# A lower bound from local energies: one C–N π bond and one N–H σ bond of protonated hydrogen cyanide

Protonated hydrogen cyanide (CH₂N⁺, SMILES C#[NH+]). Bond lengths in Å: C–N 1.13; N–H4 1.02. We keep 4 electrons in 4 atom-centred combinations of RHF/def2-SVP orbitals, and freeze the other 10. They are 1 = sp(N→H4), 2 = s(H4), 3 = p(C), 4 = p(N). Only the Coulomb integrals (pp|qq) and the larger exchange integrals (pq|pq) are kept, and the mean field of the others is included in h.

H = Σ h_pq E_pq + ½ Σ (pq|rs) (E_pq E_rs − δ_qr E_ps), where E_pq = a†_p↑ a_q↑ + a†_p↓ a_q↓. It is defined by these rounded integrals, in units of 5 millihartree, with h_pq = h_qp and (pq|rs) = (qp|rs) = (rs|pq). Any others are zero.
h11 = −578, h22 = −370, h33 = −338, h44 = −508, h12 = −84, h34 = −39
(11|11) = 192, (11|22) = 108, (11|33) = 68, (11|44) = 147, (22|22) = 159, (22|33) = 45, (22|44) = 82, (33|33) = 129, (33|44) = 77, (44|44) = 151
(14|14) = 17

Proved bounds are rounded outwards, and the gaps between them come from the printed numbers. Means, estimates and other approximate numbers below are rounded one at a time, so a list of them can miss its exact total in the last digit, and one that shows as zero may just be small. The bounds and gains that are used to compare choices come from unrounded coefficients, so a proof with rounded ones can differ from them. Choices that are combined are tuned again together, so their gains do not simply add.

The aim is to bound the lowest energy E with two up and two down electrons from below, using only a guess at the sizes of the ground state's amplitudes.

## A trial state

For an upper bound use a Gutzwiller state ψ. Start from the determinant with these molecular orbitals, given as unnormalized combinations of orbitals 1 to 4:
two electrons in each of (5, 3, 0, 0) and (0, 0, 7, 10)
Expand it in occupations of the original orbitals, and multiply each term by g_p for every doubly occupied p, with g = (0.8, 0.8, 0.7, 0.7).
Let z1 be the number of electrons in orbital 1 minus one, m1 its up electrons minus its down electrons, and so on. Summing exactly over the determinants of ψ gives, after rounding,
⟨z⟩ ≈ (0.39, −0.39, −0.23, 0.23)
⟨z²⟩ ≈ (0.50, 0.50, 0.38, 0.38)
The off-diagonal elements of h contribute −223.74 to its energy and the rest of H −1269.85, both rounded up, so E ≤ −1493.59.

## One square for each pair of determinants

Choose any positive number u_I for each determinant I. If H connects I and J by the element t, take the vector v = u_J |I⟩ ± u_I |J⟩, with the sign of t. The nonnegative operator |t| v v†/(u_I u_J) has that same element, and has |t| u_J/u_I and |t| u_I/u_J on its diagonal. Subtracting one of these for every such pair leaves a diagonal operator, with the values
e_I = H_II − Σ_J |H_IJ| u_J/u_I, summed over J ≠ I.
So E is at least the lowest of these local energies, which is Barta's inequality. The off-diagonal elements of H are the h_pq, for an electron that moves between p and q, and the exchange integrals (pq|pq), for two opposite spins that change places or a pair that moves. Measure the local energies from −1320, the lowest H_II, and write a determinant by what each orbital holds.

Taking every u = 1 gives Gershgorin's bound.

The lowest local energies are those of these determinants, and of any with the same sum:
|20↑↓⟩: 0 − 2·84 − 2·39 = −246
|↑↓↓↑⟩: 36 − 2·84 − 2·39 = −210
|↑↓↑↓⟩: 53 − 2·84 − 2·39 − 17 = −210
So E ≥ −1320 − 246 = −1566. The mean local energy, weighted by u², is about −54.31.
That mean is the energy of u itself when the signs are ignored, so no choice of u can give a bound above it.

## Improving the guess

Raising u for a determinant raises its own local energy and lowers its neighbours'. So u should grow where the local energy is lowest. Take u to be a product of factors g^f, like a Jastrow factor, where each f is a simple function of the occupations. These are the families to try:
- each orbital's charge: z1, z2, z3, z4
- Gutzwiller factors: z1², z2², z3², z4²
- spins across the strong hops: m1 m2, m3 m4
- charges across the strong hops: z1 z2, z3 z4
- both ends of a strong hop charged: z1² z2², z3² z4²
- other pairs of charges: z1 z3, z1 z4, z2 z3, z2 z4
- other coupled spins: m1 m4
A family is promising if it accounts for much of the variation in the local energy. So each round shows the share of its variance, weighted by u², that a least-squares fit gains from the family. But the bound depends only on the lowest local energies, so a family helps only if it tells those determinants from their neighbours. The last column is the lowest local energy with that family added, when all the g are tuned to make it highest (computed, not proved). We take the best by that column, for up to four rounds. After each choice we tune the g with a preference for values near 1, round them, and then adjust them in steps of 0.01 to raise the bound. That preference, as well as the rounding, can leave the bound below the value in the table.

## Round 1

| family | share of the variance | lowest local energy |
| --- | --- | --- |
| each orbital's charge | 34% | −213.8 |
| Gutzwiller factors | 13% | −219.6 |
| spins across the strong hops | 35% | −219.6 |
| charges across the strong hops | 23% | −219.6 |
| both ends of a strong hop charged | 0% | −219.6 |
| other pairs of charges | 47% | −246.0 |
| other coupled spins | 4% | −246.0 |

Take each orbital's charge. Tuning, rounding and adjusting the g gives
u = 1.12^(z1) · 0.9^(z2)

The lowest local energies are those of these determinants, and of any with the same sum, where the ratios are shown rounded:
|20↑↓⟩: 0 − 168·0.8036 − 78·1.0000 ≈ −213.00
|↑↓↓↑⟩: 36 − 84·1.244 − 78·1.000 − 84·0.804 ≈ −214.03
|↑↓↑↓⟩: 53 − 84·1.244 − 95·1.000 − 84·0.804 ≈ −214.03
So E ≥ −1320 − 214.04 = −1534.04. The mean local energy, weighted by u², is about −68.43.

## Round 2

| family | share of the variance | lowest local energy |
| --- | --- | --- |
| Gutzwiller factors | 15% | −186.8 |
| spins across the strong hops | 41% | −186.8 |
| charges across the strong hops | 27% | −190.0 |
| both ends of a strong hop charged | 0% | −186.8 |
| other pairs of charges | 55% | −213.8 |
| other coupled spins | 5% | −213.8 |

Take Gutzwiller factors. Tuning, rounding and adjusting the g gives
u = 1.22^(z1) · 0.81^(z2) · 0.91^(z3) · 1.13^(z4) · 0.94^(z1²) · 0.94^(z2²) · 0.88^(z3²) · 0.87^(z4²)

The lowest local energies are those of these determinants, and of any with the same sum, where the ratios are shown rounded:
|20↑↓⟩: 0 − 168·0.7514 − 39·0.9507 − 39·0.6165 ≈ −187.36
|↑↓02⟩: 56 − 84·1.33085 − 78·1.05187 − 84·0.58665 ≈ −187.12
|2020⟩: 81 − 78·1.6219 − 168·0.7514 − 17·0.8579 ≈ −186.33
So E ≥ −1320 − 187.36 = −1507.36. The mean local energy, weighted by u², is about −86.90.

## Round 3

| family | share of the variance | lowest local energy |
| --- | --- | --- |
| spins across the strong hops | 43% | −186.8 |
| charges across the strong hops | 50% | −183.8 |
| both ends of a strong hop charged | 20% | −186.8 |
| other pairs of charges | 52% | −177.9 |
| other coupled spins | 8% | −186.8 |

Take other pairs of charges. Tuning, rounding and adjusting the g gives
u = 1.28^(z1) · 0.77^(z2) · 0.84^(z3) · 1.19^(z4) · 0.91^(z1²) · 0.91^(z2²) · 0.83^(z3²) · 0.83^(z4²) · 1.62^(z1 z3) · 1.54^(z1 z4) · 1.54^(z2 z3) · 1.62^(z2 z4)

The lowest local energies are those of these determinants, and of any with the same sum, where the ratios are shown rounded:
|↑↓↓↑⟩: 36 − 84·1.37658 − 84·0.49815 − 39·0.97594 − 39·0.48628 ≈ −178.50
|↑↓↑↓⟩: 53 − 84·1.37658 − 84·0.49815 − 39·0.97594 − 39·0.48628 − 17·1.00000 ≈ −178.50
|0220⟩: 372 − 168·2.2214 − 78·2.2756 ≈ −178.69
So E ≥ −1320 − 178.7 = −1498.7. The mean local energy, weighted by u², is about −121.93.

## Round 4

| family | share of the variance | lowest local energy |
| --- | --- | --- |
| spins across the strong hops | 50% | −177.9 |
| charges across the strong hops | 0% | −177.9 |
| both ends of a strong hop charged | 1% | −177.9 |
| other coupled spins | 12% | −177.9 |

None of these beats the previous table's best by more than 2 millihartree, so stop.

## Where the slack is

The bound is about 5.11 below the upper bound. In ψ the squares account for 3.31 of that, and local energies above the lowest for 1.79. Rounding accounts for the remaining 0.01. A perfect u would give about −1494.51 (computed, not proved), which is the lowest energy if every off-diagonal element of H is made negative. That is E itself, to these digits, so the fermions' signs cost nothing here.

## Result

So −1498.70 ≤ E ≤ −1493.59 is proved for this Hamiltonian. The window is 5.11 wide (about 26 millihartree). Diagonalizing in floating point gives E ≈ −1494.51, which isn't part of the proof.

# The same method for one C–N π bond and one N–H σ bond of protonated hydrogen cyanide with its N–H4 bond stretched to 1.15 Å

Protonated hydrogen cyanide (CH₂N⁺, SMILES C#[NH+]), with its N–H4 bond stretched from 1.02 to 1.15 Å. Bond lengths in Å: C–N 1.13. We keep 4 electrons in 4 atom-centred combinations of RHF/def2-SVP orbitals, and freeze the other 10. They are 1 = sp(N→H4), 2 = s(H4), 3 = p(C), 4 = p(N). Only the Coulomb integrals (pp|qq) and the larger exchange integrals (pq|pq) are kept, and the mean field of the others is included in h.

H = Σ h_pq E_pq + ½ Σ (pq|rs) (E_pq E_rs − δ_qr E_ps), where E_pq = a†_p↑ a_q↑ + a†_p↓ a_q↓. It is defined by these rounded integrals, in units of 5 millihartree, with h_pq = h_qp and (pq|rs) = (qp|rs) = (rs|pq). Any others are zero.
h11 = −566, h22 = −363, h33 = −335, h44 = −499, h12 = −68, h34 = −39
(11|11) = 185, (11|22) = 100, (11|33) = 67, (11|44) = 144, (22|22) = 155, (22|33) = 43, (22|44) = 77, (33|33) = 129, (33|44) = 77, (44|44) = 151
(14|14) = 17

The aim is to bound the lowest energy E with two up and two down electrons from below, using only a guess at the sizes of the ground state's amplitudes.

## A trial state

For an upper bound use a Gutzwiller state ψ. Start from the determinant with these molecular orbitals, given as unnormalized combinations of orbitals 1 to 4:
two electrons in each of (5, 3, 0, 0) and (0, 0, 7, 10)
Expand it in occupations of the original orbitals, and multiply each term by g_p for every doubly occupied p, with g = (0.8, 0.8, 0.7, 0.7).
Summing exactly over the determinants of ψ gives, after rounding,
⟨z⟩ ≈ (0.39, −0.39, −0.23, 0.23)
⟨z²⟩ ≈ (0.50, 0.50, 0.38, 0.38)
The off-diagonal elements of h contribute −194.79 to its energy and the rest of H −1253.76, both rounded up, so E ≤ −1448.55.

## One square for each pair of determinants

The off-diagonal elements of H are the h_pq, for an electron that moves between p and q, and the exchange integrals (pq|pq), for two opposite spins that change places or a pair that moves. Measure the local energies from −1299, the lowest H_II, and write a determinant by what each orbital holds.

Taking every u = 1 gives Gershgorin's bound.

The lowest local energies are those of these determinants, and of any with the same sum:
|20↑↓⟩: 0 − 2·68 − 2·39 = −214
|↑↓↓↑⟩: 27 − 2·68 − 2·39 = −187
|↑↓↑↓⟩: 44 − 2·68 − 2·39 − 17 = −187
So E ≥ −1299 − 214 = −1513. The mean local energy, weighted by u², is about −41.56.

## Improving the guess

Take u to be a product of factors g^f, like a Jastrow factor, where each f is a simple function of the occupations. These are the families to try:
- each orbital's charge: z1, z2, z3, z4
- Gutzwiller factors: z1², z2², z3², z4²
- spins across the strong hops: m1 m2, m3 m4
- charges across the strong hops: z1 z2, z3 z4
- both ends of a strong hop charged: z1² z2², z3² z4²
- other pairs of charges: z1 z3, z1 z4, z2 z3, z2 z4
- other coupled spins: m1 m4
The last column is the lowest local energy with that family added, when all the g are tuned to make it highest (computed, not proved).

## Round 1

| family | share of the variance | lowest local energy |
| --- | --- | --- |
| each orbital's charge | 37% | −189.7 |
| Gutzwiller factors | 16% | −191.4 |
| spins across the strong hops | 32% | −191.4 |
| charges across the strong hops | 19% | −191.4 |
| both ends of a strong hop charged | 1% | −191.4 |
| other pairs of charges | 45% | −214.0 |
| other coupled spins | 4% | −214.0 |

Take each orbital's charge. Tuning, rounding and adjusting the g gives
u = 1.11^(z1) · 0.91^(z2)

The lowest local energies are those of these determinants, and of any with the same sum, where the ratios are shown rounded:
|20↑↓⟩: 0 − 136·0.81982 − 78·1.00000 ≈ −189.50
|↑↓↓↑⟩: 27 − 68·1.2198 − 78·1.0000 − 68·0.8198 ≈ −189.69
|↑↓↑↓⟩: 44 − 95·1.0000 − 68·1.2198 − 68·0.8198 ≈ −189.69
So E ≥ −1299 − 189.7 = −1488.7. The mean local energy, weighted by u², is about −54.02.

## Round 2

| family | share of the variance | lowest local energy |
| --- | --- | --- |
| Gutzwiller factors | 18% | −162.5 |
| spins across the strong hops | 37% | −162.5 |
| charges across the strong hops | 23% | −166.0 |
| both ends of a strong hop charged | 1% | −162.5 |
| other pairs of charges | 52% | −189.7 |
| other coupled spins | 4% | −189.7 |

Take Gutzwiller factors. Tuning, rounding and adjusting the g gives
u = 1.25^(z1) · 0.81^(z2) · 0.9^(z3) · 1.12^(z4) · 0.93^(z1²) · 0.93^(z2²) · 0.88^(z3²) · 0.87^(z4²)

The lowest local energies are those of these determinants, and of any with the same sum, where the ratios are shown rounded:
|20↑↓⟩: 0 − 136·0.7492 − 39·0.9527 − 39·0.6152 ≈ −163.04
|↑↓↑↓⟩: 44 − 68·1.3347 − 68·0.5605 − 39·0.9527 − 39·0.6152 − 17·1.0000 ≈ −163.02
|2020⟩: 79 − 78·1.62545 − 136·0.74922 − 17·0.80282 ≈ −163.33
So E ≥ −1299 − 163.33 = −1462.33. The mean local energy, weighted by u², is about −74.16.

## Round 3

| family | share of the variance | lowest local energy |
| --- | --- | --- |
| spins across the strong hops | 40% | −162.5 |
| charges across the strong hops | 48% | −159.8 |
| both ends of a strong hop charged | 19% | −162.5 |
| other pairs of charges | 51% | −153.8 |
| other coupled spins | 7% | −162.5 |

Take other pairs of charges. Tuning, rounding and adjusting the g gives
u = 1.32^(z1) · 0.76^(z2) · 0.85^(z3) · 1.19^(z4) · 0.89^(z1²) · 0.89^(z2²) · 0.83^(z3²) · 0.83^(z4²) · 1.62^(z1 z3) · 1.53^(z1 z4) · 1.53^(z2 z3) · 1.61^(z2 z4)

The lowest local energies are those of these determinants, and of any with the same sum, where the ratios are shown rounded:
|↑↓↓↑⟩: 27 − 68·1.37575 − 39·0.96446 − 68·0.45606 − 39·0.49207 ≈ −154.37
|↑↓↑↓⟩: 44 − 68·1.37575 − 39·0.96446 − 68·0.45606 − 39·0.49207 − 17·1.00000 ≈ −154.37
|0202⟩: 189 − 136·1.9680 − 78·0.9306 − 17·0.1809 ≈ −154.31
So E ≥ −1299 − 154.37 = −1453.37. The mean local energy, weighted by u², is about −105.09.

## Round 4

| family | share of the variance | lowest local energy |
| --- | --- | --- |
| spins across the strong hops | 48% | −153.8 |
| charges across the strong hops | 0% | −153.8 |
| both ends of a strong hop charged | 1% | −153.8 |
| other coupled spins | 12% | −153.8 |

None of these beats the previous table's best by more than 2 millihartree, so stop.

## Where the slack is

The bound is about 4.82 below the upper bound. In ψ the squares account for 3.31 of that, and local energies above the lowest for 1.50. Rounding accounts for the remaining 0.01. A perfect u would give about −1449.58 (computed, not proved), which is the lowest energy if every off-diagonal element of H is made negative. That is E itself, to these digits, so the fermions' signs cost nothing here.

## Result

So −1453.37 ≤ E ≤ −1448.55 is proved for this Hamiltonian. The window is 4.82 wide (about 24 millihartree). Diagonalizing in floating point gives E ≈ −1449.58, which isn't part of the proof.

# The same method for one C–N π bond and one N–H σ bond of protonated hydrogen cyanide with its N–H4 bond stretched to 1.75 Å

Protonated hydrogen cyanide (CH₂N⁺, SMILES C#[NH+]), with its N–H4 bond stretched from 1.02 to 1.75 Å. Bond lengths in Å: C–N 1.13. We keep 4 electrons in 4 atom-centred combinations of RHF/def2-SVP orbitals, and freeze the other 10. They are 1 = sp(N→H4), 2 = s(H4), 3 = p(C), 4 = p(N). Only the Coulomb integrals (pp|qq) and the larger exchange integrals (pq|pq) are kept, and the mean field of the others is included in h.

H = Σ h_pq E_pq + ½ Σ (pq|rs) (E_pq E_rs − δ_qr E_ps), where E_pq = a†_p↑ a_q↑ + a†_p↓ a_q↓. It is defined by these rounded integrals, in units of 5 millihartree, with h_pq = h_qp and (pq|rs) = (qp|rs) = (rs|pq). Any others are zero.
h11 = −530, h22 = −316, h33 = −325, h44 = −475, h12 = −27, h34 = −40
(11|11) = 163, (11|22) = 72, (11|33) = 65, (11|44) = 135, (22|22) = 140, (22|33) = 36, (22|44) = 58, (33|33) = 129, (33|44) = 77, (44|44) = 151
(14|14) = 17

The aim is to bound the lowest energy E with two up and two down electrons from below, using only a guess at the sizes of the ground state's amplitudes.

## A trial state

For an upper bound use a Gutzwiller state ψ. Start from the determinant with these molecular orbitals, given as unnormalized combinations of orbitals 1 to 4:
two electrons in each of (5, 2, 0, 0) and (0, 0, 3, 4)
Expand it in occupations of the original orbitals, and multiply each term by g_p for every doubly occupied p, with g = (0.65, 0.6, 0.7, 0.7).
Summing exactly over the determinants of ψ gives, after rounding,
⟨z⟩ ≈ (0.55, −0.55, −0.19, 0.19)
⟨z²⟩ ≈ (0.57, 0.57, 0.36, 0.36)
The off-diagonal elements of h contribute −117.02 to its energy and the rest of H −1207.00, both rounded up, so E ≤ −1324.02.

## One square for each pair of determinants

The off-diagonal elements of H are the h_pq, for an electron that moves between p and q, and the exchange integrals (pq|pq), for two opposite spins that change places or a pair that moves. Measure the local energies from −1237, the lowest H_II, and write a determinant by what each orbital holds.

Taking every u = 1 gives Gershgorin's bound.

The lowest local energies are those of these determinants, and of any with the same sum:
|20↑↓⟩: 0 − 2·40 − 2·27 = −134
|↑↓↓↑⟩: 17 − 2·40 − 2·27 = −117
|↑↓↑↓⟩: 34 − 2·40 − 2·27 − 17 = −117
So E ≥ −1237 − 134 = −1371. The mean local energy, weighted by u², is about 3.36.

## Improving the guess

Take u to be a product of factors g^f, like a Jastrow factor, where each f is a simple function of the occupations. These are the families to try:
- each orbital's charge: z1, z2, z3, z4
- Gutzwiller factors: z1², z2², z3², z4²
- spins across the strong hops: m1 m2, m3 m4
- charges across the strong hops: z1 z2, z3 z4
- both ends of a strong hop charged: z1² z2², z3² z4²
- other pairs of charges: z1 z3, z1 z4, z2 z3, z2 z4
- other coupled spins: m1 m4
The last column is the lowest local energy with that family added, when all the g are tuned to make it highest (computed, not proved).

## Round 1

| family | share of the variance | lowest local energy |
| --- | --- | --- |
| each orbital's charge | 53% | −119.6 |
| Gutzwiller factors | 22% | −118.5 |
| spins across the strong hops | 19% | −118.5 |
| charges across the strong hops | 7% | −118.5 |
| both ends of a strong hop charged | 4% | −118.5 |
| other pairs of charges | 32% | −134.0 |
| other coupled spins | 1% | −134.0 |

Take Gutzwiller factors. Tuning, rounding and adjusting the g gives
u = 1.06^(z1²) · 1.06^(z2²) · 0.94^(z3²) · 0.94^(z4²)

The lowest local energies are those of these determinants, and of any with the same sum, where the ratios are shown rounded:
|20↑↓⟩: 0 − 80·0.8836 − 54·0.8900 ≈ −118.75
|↑↓02⟩: 33 − 80·1.1317 − 54·1.1236 ≈ −118.21
|↑↓↑↓⟩: 34 − 80·0.8836 − 54·1.1236 − 17·1.0000 ≈ −114.36
So E ≥ −1237 − 118.75 = −1355.75. The mean local energy, weighted by u², is about 3.81.

## Round 2

| family | share of the variance | lowest local energy |
| --- | --- | --- |
| each orbital's charge | 55% | −98.3 |
| spins across the strong hops | 12% | −118.5 |
| charges across the strong hops | 13% | −118.5 |
| both ends of a strong hop charged | 5% | −118.5 |
| other pairs of charges | 17% | −118.5 |
| other coupled spins | 2% | −118.5 |

Take each orbital's charge. Tuning, rounding and adjusting the g gives
u = 0.85^(z1²) · 0.85^(z2²) · 0.88^(z3²) · 0.88^(z4²) · 1.55^(z1) · 0.72^(z2) · 0.84^(z3) · 1.08^(z4)

The lowest local energies are those of these determinants, and of any with the same sum, where the ratios are shown rounded:
|20↑↓⟩: 0 − 40·0.9957 − 54·0.6429 − 40·0.6023 ≈ −98.64
|↑↓02⟩: 33 − 80·1.0044 − 27·1.5554 − 27·0.3356 ≈ −98.41
|0202⟩: 178 − 54·2.980 − 80·1.004 − 17·2.060 ≈ −98.26
So E ≥ −1237 − 98.64 = −1335.64. The mean local energy, weighted by u², is about −44.23.

## Round 3

| family | share of the variance | lowest local energy |
| --- | --- | --- |
| spins across the strong hops | 31% | −98.3 |
| charges across the strong hops | 37% | −96.8 |
| both ends of a strong hop charged | 18% | −98.3 |
| other pairs of charges | 43% | −90.7 |
| other coupled spins | 5% | −98.3 |

Take other pairs of charges. Tuning, rounding and adjusting the g gives
u = 0.79^(z1²) · 0.79^(z2²) · 0.84^(z3²) · 0.83^(z4²) · 1.85^(z1) · 0.74^(z2) · 0.71^(z3) · 1.01^(z4) · 1.29^(z1 z3) · 1.18^(z1 z4) · 1.18^(z2 z3) · 1.29^(z2 z4)

The lowest local energies are those of these determinants, and of any with the same sum, where the ratios are shown rounded:
|20↑↓⟩: 0 − 54·0.6409 − 40·0.8299 − 40·0.5857 ≈ −91.23
|↑↓↓↑⟩: 17 − 27·1.5603 − 40·0.9918 − 40·0.4901 − 27·0.2496 ≈ −91.14
|↑↓↑↓⟩: 34 − 27·1.5603 − 40·0.9918 − 40·0.4901 − 17·1.0000 − 27·0.2496 ≈ −91.14
So E ≥ −1237 − 91.24 = −1328.24. The mean local energy, weighted by u², is about −57.07.

## Round 4

| family | share of the variance | lowest local energy |
| --- | --- | --- |
| spins across the strong hops | 31% | −90.7 |
| charges across the strong hops | 0% | −90.7 |
| both ends of a strong hop charged | 1% | −90.7 |
| other coupled spins | 8% | −90.7 |

None of these beats the previous table's best by more than 2 millihartree, so stop.

## Where the slack is

The bound is about 4.22 below the upper bound. In ψ the squares account for 3.17 of that, and local energies above the lowest for 1.04. Rounding accounts for the remaining 0.01. A perfect u would give about −1325.25 (computed, not proved), which is the lowest energy if every off-diagonal element of H is made negative. That is E itself, to these digits, so the fermions' signs cost nothing here.

## Result

So −1328.24 ≤ E ≤ −1324.02 is proved for this Hamiltonian. The window is 4.22 wide (about 21 millihartree). Diagonalizing in floating point gives E ≈ −1325.25, which isn't part of the proof.

# The same method for 6 electrons in 5 orbitals of cytosine

Cytosine (C₄H₅N₃O, SMILES Nc1cc[nH]c(=O)n1, with its heavy atoms numbered from the left). Bond lengths in Å: C3–C4 1.36; C3–H11 1.08. We keep 6 electrons in 5 atom-centred combinations of RHF/6-31G orbitals, and freeze the other 52. They are 1 = sp(C3→H11), 2 = s(H11), 3 = p(N5), 4 = p(C3), 5 = p(C4). Only the Coulomb integrals (pp|qq) and the larger exchange integrals (pq|pq) are kept, and the mean field of the others is included in h.

H = Σ h_pq E_pq + ½ Σ (pq|rs) (E_pq E_rs − δ_qr E_ps), where E_pq = a†_p↑ a_q↑ + a†_p↓ a_q↓. It is defined by these rounded integrals, in units of 10 millihartree, with h_pq = h_qp and (pq|rs) = (qp|rs) = (rs|pq). Any others are zero.
h11 = −240, h22 = −183, h33 = −194, h44 = −219, h55 = −192, h12 = −43, h34 = 3, h35 = −15, h45 = −16
(11|11) = 82, (11|22) = 50, (11|33) = 20, (11|44) = 58, (11|55) = 31, (22|22) = 82, (22|33) = 15, (22|44) = 36, (22|55) = 23, (33|33) = 65, (33|44) = 21, (33|55) = 32, (44|44) = 56, (44|55) = 32, (55|55) = 62
(14|14) = 6

The aim is to bound the lowest energy E with three up and three down electrons from below, using only a guess at the sizes of the ground state's amplitudes.

## A trial state

For an upper bound use a Gutzwiller state ψ. Start from the determinant with these molecular orbitals, given as unnormalized combinations of orbitals 1 to 5:
two electrons in each of (20, 17, 0, 0, 0), (0, 0, 20, −2, 5) and (0, 0, 0, 20, 11)
Expand it in occupations of the original orbitals, and multiply each term by g_p for every doubly occupied p, with g = (0.8, 0.85, 0.7, 0.6, 0.85).
Summing exactly over the determinants of ψ gives, after rounding,
⟨z⟩ ≈ (0.11, −0.11, 0.82, 0.35, −0.16)
⟨z²⟩ ≈ (0.41, 0.41, 0.83, 0.45, 0.41)
The off-diagonal elements of h contribute −126.42 to its energy and the rest of H −732.13, both rounded up, so E ≤ −858.55.

## One square for each pair of determinants

The off-diagonal elements of H are the h_pq, for an electron that moves between p and q, and the exchange integrals (pq|pq), for two opposite spins that change places or a pair that moves. Measure the local energies from −757, the lowest H_II, and write a determinant by what each orbital holds.

Taking every u = 1 gives Gershgorin's bound.

The lowest local energies are those of these determinants, and of any with the same sum:
|↑↓2↑↓⟩: 0 − 2·43 − 2·16 − 15 − 3 = −136
|↑↓2↓↑⟩: 6 − 2·43 − 2·16 − 15 − 6 − 3 = −136
|↑↓220⟩: 15 − 2·43 − 2·16 − 2·15 = −133
So E ≥ −757 − 136 = −893. The mean local energy, weighted by u², is about −30.08.

## Improving the guess

Take u to be a product of factors g^f, like a Jastrow factor, where each f is a simple function of the occupations. These are the families to try:
- each orbital's charge: z1, z2, z3, z4, z5
- Gutzwiller factors: z1², z2², z3², z4², z5²
- spins across the strong hops: m1 m2, m3 m5, m4 m5
- charges across the strong hops: z1 z2, z3 z5, z4 z5
- both ends of a strong hop charged: z1² z2², z3² z5², z4² z5²
- other pairs of charges: z1 z4, z1 z5, z2 z4, z2 z5, z3 z4
- other coupled spins: m1 m4, m3 m4
The last column is the lowest local energy with that family added, when all the g are tuned to make it highest (computed, not proved).

## Round 1

| family | share of the variance | lowest local energy |
| --- | --- | --- |
| each orbital's charge | 43% | −125.5 |
| Gutzwiller factors | 16% | −117.2 |
| spins across the strong hops | 22% | −121.8 |
| charges across the strong hops | 34% | −123.1 |
| both ends of a strong hop charged | 5% | −127.8 |
| other pairs of charges | 11% | −136.0 |
| other coupled spins | 0% | −133.0 |

Take Gutzwiller factors. Tuning, rounding and adjusting the g gives
u = 0.95^(z1²) · 0.95^(z2²) · 1.92^(z3²) · 1.09^(z4²) · 0.82^(z5²)

The lowest local energies are those of these determinants, and of any with the same sum, where the ratios are shown rounded:
|↑↓220⟩: 15 − 86·0.9025 − 32·1.1188 − 30·0.6352 ≈ −117.47
|↑↓↓↑2⟩: 29 − 86·0.9025 − 15·2.3415 − 16·1.3293 − 6·2.0928 ≈ −117.56
|↑↓↑↓2⟩: 35 − 86·0.9025 − 15·2.3415 − 16·1.3293 − 6·2.0928 − 6·1.0000 ≈ −117.56
So E ≥ −757 − 117.57 = −874.57. The mean local energy, weighted by u², is about −26.28.

## Round 2

| family | share of the variance | lowest local energy |
| --- | --- | --- |
| each orbital's charge | 49% | −107.4 |
| spins across the strong hops | 12% | −117.2 |
| charges across the strong hops | 44% | −110.9 |
| both ends of a strong hop charged | 4% | −117.2 |
| other pairs of charges | 11% | −111.1 |
| other coupled spins | 1% | −117.2 |

Take each orbital's charge. Tuning, rounding and adjusting the g gives
u = 0.93^(z1²) · 0.93^(z2²) · 0.85^(z3²) · 0.85^(z4²) · 0.91^(z5²) · 0.85^(z1) · 0.77^(z2) · 2.07^(z3) · 0.95^(z4) · 0.77^(z5)

The lowest local energies are those of these determinants, and of any with the same sum, where the ratios are shown rounded:
|202↑↓⟩: 15 − 86·1.0474 − 16·0.9543 − 16·0.6269 − 15·0.3982 − 3·0.4589 ≈ −107.73
|↑↓220⟩: 15 − 43·0.955 − 43·0.783 − 32·1.048 − 30·0.481 ≈ −107.70
|↑↓↑↓2⟩: 35 − 43·0.9548 − 15·2.5111 − 43·0.7835 − 16·1.1524 − 6·1.0000 − 3·1.5743 − 3·0.3316 ≈ −107.57
So E ≥ −757 − 107.73 = −864.73. The mean local energy, weighted by u², is about −56.21.

## Round 3

| family | share of the variance | lowest local energy |
| --- | --- | --- |
| spins across the strong hops | 38% | −107.4 |
| charges across the strong hops | 60% | −106.0 |
| both ends of a strong hop charged | 15% | −107.4 |
| other pairs of charges | 61% | −103.4 |
| other coupled spins | 6% | −107.4 |

Take other pairs of charges. Tuning, rounding and adjusting the g gives
u = 0.91^(z1²) · 0.91^(z2²) · 0.91^(z3²) · 0.83^(z4²) · 0.84^(z5²) · 0.93^(z1) · 0.78^(z2) · 1.8^(z3) · 0.96^(z4) · 0.79^(z5) · 1.64^(z1 z4) · 1.39^(z1 z5) · 1.82^(z2 z4) · 1.43^(z2 z5) · 1.2^(z3 z4)

The lowest local energies are those of these determinants, and of any with the same sum, where the ratios are shown rounded:
|↑↓↓↑2⟩: 29 − 43·0.9597 − 15·2.4684 − 43·0.7145 − 16·1.2007 − 3·1.1802 − 3·0.3357 ≈ −103.78
|↑↓↑↓2⟩: 35 − 43·0.9597 − 15·2.4684 − 43·0.7145 − 16·1.2007 − 6·1.0000 − 3·1.1802 − 3·0.3357 ≈ −103.78
|20220⟩: 38 − 86·1.09253 − 32·1.06102 − 30·0.46508 ≈ −103.86
So E ≥ −757 − 103.87 = −860.87. The mean local energy, weighted by u², is about −64.54.

## Round 4

| family | share of the variance | lowest local energy |
| --- | --- | --- |
| spins across the strong hops | 33% | −103.4 |
| charges across the strong hops | 0% | −103.4 |
| both ends of a strong hop charged | 1% | −103.4 |
| other coupled spins | 5% | −103.4 |

None of these beats the previous table's best by more than 2 millihartree, so stop.

## Where the slack is

The bound is about 2.32 below the upper bound. In ψ the squares account for 1.30 of that, and local energies above the lowest for 1.01. Rounding accounts for the remaining 0.01. A perfect u would give about −858.88 (computed, not proved), which is the lowest energy if every off-diagonal element of H is made negative. That is E itself, to these digits, so the fermions' signs cost nothing here.

## Result

So −860.87 ≤ E ≤ −858.55 is proved for this Hamiltonian. The window is 2.32 wide (about 23 millihartree). Diagonalizing in floating point gives E ≈ −858.88, which isn't part of the proof.